Two strictly correlated dipoles in a dome-shaped dot with a Gaussian core

In the continuous plane, two dipoles have a density ρ that is the sum of a part ∝ exp(−r²), holding 0.5, and a part ∝ (1 − r²/100)² for r < 10, holding 1.5. Pairs at distance d repel with w = 1/d³. V is the least mean repulsion of any plan, a joint distribution of the two positions with density ρ.

Bounds on the repulsion are rounded outwards (lower ones down, upper ones up). Gaps come from the printed numbers.

The distance is at most r₁ + r₂, with equality on opposite sides of the centre. Its mean is therefore at most ∫rρ ≈ 0.5·0.8862 + 1.5·(32/7) ≈ 7.300, and as w is falling and convex, V ≥ w(∫rρ) ≥ 0.00257. Convexity also makes it best to match small radii with large ones, since swapping partners brings two distances closer together whenever one pair has both larger radii. With N(r) the mean number within r, the optimal plan has N(r₁) = t and N(r₂) = 2 − t, for t uniform in (0, 1). The two radii meet at r = 3.56.

To bound its energy, cut t into K equal slices. Since w is convex, a pair's mean repulsion in a slice is at least w at its mean distance (Jensen), and at most the chord of w there, drawn across all distances that the positions' ranges allow (w at the least, if they are unbounded). For K = 5, with the chords from unrounded radii:
t | inner radius | outer radius | mean distance | repulsion ≥ | ≤
0 to 0.2 | 0 to 0.668 | 6.99 to ∞ | 0.427 + 7.83 | 0.00177 | 0.00293
0.2 to 0.4 | 0.668 to 1.09 | 5.97 to 6.99 | 0.874 + 6.46 | 0.00253 | 0.00269
0.4 to 0.6 | 1.09 to 1.71 | 5.13 to 5.97 | 1.37 + 5.54 | 0.00303 | 0.00324
0.6 to 0.8 | 1.71 to 2.68 | 4.35 to 5.13 | 2.185 + 4.737 | 0.00301 | 0.00332
0.8 to 1 | 2.68 to 3.56 | 3.56 to 4.35 | 3.129 + 3.955 | 0.00281 | 0.00306

Averaging over the slices, with the last upper bound standing for V in gap/V:
K | V ≥ | V ≤ | gap/V | time
1 | 0.00257 | 0.02225 | 744% | <0.01 s
2 | 0.00260 | 0.00542 | 107% | <0.01 s
5 | 0.002630 | 0.003048 | 16% | 0.01 s
20 | 0.002643 | 0.002675 | 1.2% | 0.04 s
100 | 0.00264379 | 0.00264584 | 0.078% | 0.1 s
500 | 0.002643836 | 0.002643999 | 0.0062% | 0.7 s

The dual certificate is the Kantorovich potential u, with u′(r) = w′(r + f), where f is the partner's radius, and u(∞) = 0. Then u(r₁) + u(r₂) − w(d) is greatest on the plan, where it equals 0.01072, so V = ∫ρu − 0.01072. Uncertified values:
r | N(r) | f | w(r + f) | u(r) | u(f)
0.14 | 0.011 | 8.99 | 0.00131 | 0.01067 | 0.00137
0.31 | 0.050 | 8.233 | 0.00160 | 0.01058 | 0.00174
0.56 | 0.149 | 7.33 | 0.00204 | 0.01042 | 0.00234
0.87 | 0.299 | 6.45 | 0.00255 | 0.01013 | 0.00314
1.2 | 0.445 | 5.77 | 0.00295 | 0.00975 | 0.00393
1.7 | 0.599 | 5.136 | 0.00313 | 0.00907 | 0.00477
2.4 | 0.743 | 4.57 | 0.00295 | 0.00814 | 0.00553
3.1 | 0.892 | 3.99 | 0.00281 | 0.00729 | 0.00624
3.8 | 1.060 | 3.30 | 0.00279 | 0.00646 | 0.00705
4.7 | 1.291 | 2.23 | 0.00300 | 0.00536 | 0.00836
6 | 1.607 | 1.07 | 0.00283 | 0.00364 | 0.00990
7.3 | 1.847 | 0.569 | 0.00205 | 0.00236 | 0.01041